Sharing out the kinetic energy in BeHe₄H₂¹³⁺ as a piece of the simple cubic lattice

Nuclei 1–7, of charges 2, 2, 1, 4, 1, 2, 2, are fixed at (0,1,0), (1,0,0), (1,1,0), (1,1,1), (1,1,2), (1,2,2) and (2,1,2), in units of 0.8. An electron in ℝ³, at distances r₁, …, r₇ from them, has H = −½Δ − 2/r₁ − 2/r₂ − 1/r₃ − 4/r₄ − 1/r₅ − 2/r₆ − 2/r₇ in atomic units. How well do fragments of fewer than 7 nuclei bound its ground energy E from below?

Bounds are rounded outwards (lower ones down, upper ones up). Gaps, and the percentages of them closed, come from the printed bounds.

The point group C₂h makes the sites within {1,2,6,7} and {3,5} equivalent. The distances are
site | to 1 | to 2 | to 3 | to 4 | to 5 | to 6 | to 7
1 | 0 | 1.13 | 0.8 | 1.13 | 1.79 | 1.96 | 2.26
3 | 0.8 | 0.8 | 0 | 0.8 | 1.6 | 1.79 | 1.79
4 | 1.13 | 1.13 | 0.8 | 0 | 0.8 | 1.13 | 1.13

If H is an average of Hamiltonians with charges on fewer sites, E is at least the average of their ground energies, since H's ground state is a trial state for each of these fragments. If each fragment's weight is shared among its images under C₂h, it's enough to match the total charges 8 on {1,2,6,7}, 2 on {3,5} and 4 on {4}. Single atoms do best with charge 14 each and the weights 4/7, 1/7 and 2/7, which gives E ≥ −98. For more sites, a search with linear programs picks weights, and charges in steps of 1. Beyond pairs it skips some sets of sites, favouring the most spread out. Pairs are certified in spheroidal coordinates, larger fragments by Birman–Schwinger.

With nearest-neighbour pairs:
−½Δ − 12/r₁ − 2/r₃ (sites 0.8 apart) ≥ −74.51, weight 2/3
−½Δ − 2/r₃ − 12/r₄ (sites 0.8 apart) ≥ −74.51, weight 1/3
The charges add up: (2/3)(12) = 8 on {1,2,6,7}; (2/3)(2) + (1/3)(2) = 2 on {3,5}; (1/3)(12) = 4 on {4}. So E ≥ −(2/3)(74.51) − (1/3)(74.51) ≥ −74.51.

With all pairs:
−½Δ − 7/r₁ − 7/r₄ (sites 1.13 apart) ≥ −30.83, weight 4/7
−½Δ − 7/r₁ − 7/r₇ (sites 2.26 apart) ≥ −27.60, weight 2/7
−½Δ − 7/r₃ − 7/r₅ (sites 1.6 apart) ≥ −28.89, weight 1/7
The charges add up: (4/7)(7) + (2/7)(14) = 8 on {1,2,6,7}; (1/7)(14) = 2 on {3,5}; (4/7)(7) = 4 on {4}. So E ≥ −(4/7)(30.83) − (2/7)(27.60) − (1/7)(28.89) ≥ −29.63.

With triples:
−½Δ − 4/r₁ − 4/r₂ − 4/r₅ (sites 1.13, 1.79, 1.79 apart) ≥ −14.40, weight 1/7
−½Δ − 4/r₁ − 4/r₄ − 4/r₇ (sites 1.13, 2.26, 1.13 apart) ≥ −15.25, weight 1/7
−½Δ − 5/r₁ − 5/r₄ − 5/r₇ ≥ −21.48, weight 4/7
−½Δ − 5/r₃ − 4/r₄ − 5/r₅ (sites 0.8, 1.6, 0.8 apart) ≥ −21.94, weight 1/7
The charges add up: (1/7)(8) + (1/7)(8) + (4/7)(10) = 8 on {1,2,6,7}; (1/7)(4) + (1/7)(10) = 2 on {3,5}; (1/7)(4) + (4/7)(5) + (1/7)(4) = 4 on {4}. So E ≥ −(1/7)(14.40) − (1/7)(15.25) − (4/7)(21.48) − (1/7)(21.94) ≥ −19.65.

With quadruples:
−½Δ − 3/r₁ − 4/r₂ − 4/r₄ − 3/r₅ (sites 1.13, 1.13, 1.79, 1.13, 1.79, 0.8 apart) ≥ −18.25, weight 2/3
−½Δ − 3/r₁ − 3/r₂ − 4/r₄ − 4/r₆ (sites 1.13, 1.13, 1.96, 1.13, 2.26, 1.13 apart) ≥ −17.05, weight 1/3
The charges add up: (2/3)(7) + (1/3)(10) = 8 on {1,2,6,7}; (2/3)(3) = 2 on {3,5}; (2/3)(4) + (1/3)(4) = 4 on {4}. So E ≥ −(2/3)(18.25) − (1/3)(17.05) ≥ −17.85.

All 7 nuclei together, with 12 Sturmian shells each, give −17.67 ≤ E ≤ −17.49 in 2.7 s. Gaps are measured from −17.49.
fragments | site sets tried | lower | gap/(−E) | previous gap closed | added time
atoms | 3 | −98 | 460% | – | –
nearest-neighbour pairs | 2 | −74.51 | 326% | 29% | 0.2 s
all pairs | 8 | −29.63 | 69% | 79% | 0.2 s
triples | 9 | −19.65 | 12% | 82% | 7.0 s
quadruples | 8 | −17.85 | 2.1% | 83% | 17 s
About 28% of the last gap is slack in the fragments' own floors, judging by uncertified energies.

By weight, the chosen pairs are 1.52 apart, against 1.37 over all 21 pairs. Searching again without one pair and its equivalents takes −29.63 to −36.29 for {1,4}, −29.75 for {1,7} and −29.68 for {3,5}. The pair bound lets each fragment choose its own state, with these uncertified moments:
state | ⟨−½Δ⟩ | ⟨1/r⟩ at 1,2,6,7 | ⟨1/r⟩ at 3,5 | ⟨1/r⟩ at 4
{1,4}, charges 7, 7 | 23.8 | 3.90 | – | 3.90
{1,7}, charges 7, 7 | 24.5 | 3.72 | – | –
{3,5}, charges 7, 7 | 24.4 | – | 3.81 | –
all 7 | 8.0 | 0.891 | 1.26 | 3.98
On average they pay 24.1 of kinetic energy for 53.7 of attraction, where the real state pays 8.0 for 25.5.

The nuclei repel by at least 68.07, so the −74.51 from nearest-neighbour pairs, unlike the atoms' bound, puts this geometry above −8, the energy of Be³⁺ and 6 distant bare nuclei.